Intermediate Hamiltonians for the field of a Gaussian charge

In the continuum in three dimensions, H = −½∇² + V(r) in atomic units, with V(r) = −erf(0.1r)/r. Bound the lowest level E with ℓ = 2 and with ℓ = 3, by splitting off a solvable Coulomb Hamiltonian H₀ and projecting the rest on N functions. Errors, in brackets, are relative to the binding energy.

Bounds are rounded outwards (lower ones down, upper ones up), and the Sturmians' κ and Z in the safe direction. Errors come from the printed numbers.

Write H = H₀ + W with W > 0. By Cauchy–Schwarz, W ≥ Σ|i⟩(B⁻¹)ᵢⱼ⟨j| for any N functions, where Bᵢⱼ = ⟨i|1/W|j⟩. Bazley takes H₀'s lowest eigenstates, so the levels are bounded below by those of an N×N matrix, but capped at the first level of H₀ that is left out. Ritz's upper bound uses ⟨i|W|j⟩ in place of B⁻¹. Integrals and eigenvalues are enclosed in interval arithmetic, and errors are measured from the middle of a validated node count's interval. The tables give that matrix's lowest eigenvalue, the cap, and the resulting bounds.

For ℓ = 2, −0.041237295 < E < −0.041237294, and the next level is between −0.02502 and −0.02501. The base potential −1.05/r leaves W = 1.05/r − erf(0.1r)/r. H₀'s levels begin −49/800, −441/12800 and −0.02205, and its first two reduced radial functions are r³e^(−7r/20) and (1 − 7r/80)r³e^(−21r/80). In the first, ⟨1/W⟩ ≈ 72.9112, whose inverse 0.0137153 replaces ⟨W⟩ ≈ 0.0379479. For N = 2, with normalized functions, B ≈ [[72.9112, −76.7030], [−76.7030, 354.043]] and B⁻¹ ≈ [[0.0177640, 0.00384855], [0.00384855, 0.00365830]].
N | matrix's lowest | cap | lower | Ritz | lower, next level
1 | −0.04753 | −441/12800 | −0.0476 (15%) | −0.0233 (43%) | −0.0345 (38%)
2 | −0.04456 | −0.02205 | −0.0446 (8.2%) | −0.04026 (2.4%) | −0.0298 (19%)
3 | −0.04359 | −49/3200 | −0.0436 (5.7%) | −0.04069 (1.3%) | −0.0286 (14%)
4 | −0.04316 | −9/800 | −0.0432 (4.8%) | −0.04083 (0.99%) | −0.0280 (12%)
6 | −0.04280 | −49/7200 | −0.0428 (3.8%) | −0.04094 (0.72%) | −0.0275 (9.9%)

The deeper base −2.3/r, tuned for N = 6, has the levels −529/1800, −529/3200 and −0.1058. In its lowest state, ⟨1/W⟩ ≈ 2.58928, whose inverse 0.386208 replaces ⟨W⟩ ≈ 0.482990. For N = 2, with normalized functions, B ≈ [[2.589278, −1.083813], [−1.083813, 6.241120]] and B⁻¹ ≈ [[0.416482, 0.0723249], [0.0723249, 0.172787]].
N | matrix's lowest | cap | lower | Ritz | lower, next level
1 | 0.0923 | −529/3200 | −0.166 (303%) | 0.190 (561%) | −0.166 (564%)
2 | −0.02740 | −0.1058 | −0.1058 (157%) | −0.0170 (59%) | −0.1058 (323%)
3 | −0.040749 | −529/7200 | −0.0735 (78%) | −0.04024 (2.4%) | −0.0735 (194%)
4 | −0.0412372635 | −529/9800 | −0.0540 (31%) | −0.04123655 (0.0018%) | −0.0540 (116%)
6 | −0.041237418 | −529/16200 | −0.04123742 (0.00030%) | −0.04123702 (0.00067%) | −0.0327 (31%)
The cap sets the lower bound on E at N = 1, 2, 3 and 4.

Bound Coulomb states are not complete, but the Sturmians Sₙ, which are r³ e^(−κr) times Laguerre polynomials orthonormal in the weight 1/r, are. With a base −Z/r, they make H₀ + ½κ² diagonal, with entries κ(n + 3) − Z for n = 0, 1, …. Projecting W on Sₙ/r then proves E ≥ −½κ² if that diagonal plus B⁻¹ is positive, and no omitted entry is negative. Any Z ≥ 1 keeps W positive, and Z is taken about as large as the omitted entries allow. The Ritz column uses its own κ, at which −½κ² is its result. For N = 1, κ = 0.28789 and Z = 1.14 give the entries −0.27633 and 0.01156, and B⁻¹ ≈ 0.276360 lifts the first to 0.000030. For N = 2, κ = 0.28724 and Z = 1.43 give the entries −0.56828, −0.28104 and 0.0062. Then B ≈ [[1.681841, −0.3681402], [−0.3681402, 1.817177]], and the sum [[0.0538969, 0.126046], [0.126046, 0.294800]] has determinant 1.2×10⁻⁶.
N | κ | Z | lower | Sturmian Ritz | time
1 | 0.28789 | 1.14 | −0.04145 (0.52%) | −0.0369 (11%) | 80 ms
2 | 0.28724 | 1.43 | −0.041254 (0.041%) | −0.041207 (0.073%) | 0.2 s
3 | 0.287196 | 1.72 | −0.0412408 (0.0085%) | −0.041210 (0.066%) | 0.4 s
4 | 0.2871851 | 2.01 | −0.04123765 (0.00086%) | −0.0412287 (0.021%) | 0.5 s
From below, these Sturmians don't beat the best result with six bound states.

For ℓ = 3, −0.0286201418 < E < −0.0286201417, and the next level is between −0.01847287 and −0.01847286. With the base −1.05/r, H₀'s levels begin −441/12800, −0.02205 and −49/3200, and its first two reduced radial functions are r⁴e^(−21r/80) and (1 − 21r/400)r⁴e^(−21r/100). In the first, ⟨1/W⟩ ≈ 258.126, whose inverse 0.00387408 replaces ⟨W⟩ ≈ 0.00833235. For N = 2, with normalized functions, B ≈ [[258.1257, −141.8472], [−141.8472, 573.5846]] and B⁻¹ ≈ [[0.00448336, 0.00110873], [0.00110873, 0.00201761]].
N | matrix's lowest | cap | lower | Ritz | lower, next level
1 | −0.03058 | −0.02205 | −0.0306 (6.9%) | −0.0261 (8.8%) | −0.0221 (20%)
2 | −0.03009 | −49/3200 | −0.0301 (5.2%) | −0.02791 (2.5%) | −0.0200 (8.3%)
3 | −0.02988 | −9/800 | −0.0299 (4.5%) | −0.02815 (1.6%) | −0.0197 (6.6%)
4 | −0.02977 | −441/51200 | −0.0298 (4.1%) | −0.02824 (1.3%) | −0.0196 (6.1%)
6 | −0.02965 | −0.0055125 | −0.0297 (3.8%) | −0.02832 (1.0%) | −0.01944 (5.2%)

The deeper base −1.6/r, tuned for N = 6, has the levels −0.08, −0.0512 and −8/225. In its lowest state, ⟨1/W⟩ ≈ 15.965505, whose inverse 0.0626350 replaces ⟨W⟩ ≈ 0.0803028. For N = 2, with normalized functions, B ≈ [[15.9655, −6.50247], [−6.50247, 31.8906]] and B⁻¹ ≈ [[0.0683076, 0.0139279], [0.0139279, 0.0341971]].
N | matrix's lowest | cap | lower | Ritz | lower, next level
1 | −0.01736 | −0.0512 | −0.0512 (79%) | 0.0004 (101%) | −0.0512 (177%)
2 | −0.0285264 | −8/225 | −0.0356 (24%) | −0.02829 (1.2%) | −0.0356 (93%)
3 | −0.028620749 | −32/1225 | −0.02862075 (0.0021%) | −0.0286173 (0.0099%) | −0.0262 (42%)
4 | −0.028620531 | −0.02 | −0.02862054 (0.0014%) | −0.02861948 (0.0023%) | −0.0200 (8.3%)
6 | −0.028620317 | −8/625 | −0.02862032 (0.00062%) | −0.02861998 (0.00057%) | −0.01847321 (0.0019%)
The cap sets the lower bound on E at N = 1 and 2.

With Sturmians, the entries are κ(n + 4) − Z. For N = 1, κ = 0.2397 and Z = 1.19 give the entries −0.2312 and 0.0085, and B⁻¹ ≈ 0.231230 lifts the first to 0.000030. For N = 2, κ = 0.239276 and Z = 1.43 give the entries −0.472896, −0.23362 and 0.005656. Then B ≈ [[2.0921113, −0.22472183], [−0.22472183, 2.0363512]], and the sum [[0.0108239, 0.0533810], [0.0533810, 0.263345]] has determinant 8.9×10⁻⁷.
N | κ | Z | lower | Sturmian Ritz | time
1 | 0.2397 | 1.19 | −0.02873 (0.38%) | −0.02782 (2.8%) | 50 ms
2 | 0.239276 | 1.43 | −0.0286266 (0.023%) | −0.028527 (0.33%) | 0.2 s
3 | 0.2392533 | 1.67 | −0.02862108 (0.0033%) | −0.0286123 (0.027%) | 0.4 s
4 | 0.2392513 | 1.91 | −0.02862060 (0.0016%) | −0.0286189 (0.0043%) | 0.4 s
6 | 0.23924973 | 2.3 | −0.028620217 (0.00026%) | −0.02861951 (0.0022%) | 1.0 s
From below, six Sturmians beat the best result with six bound states.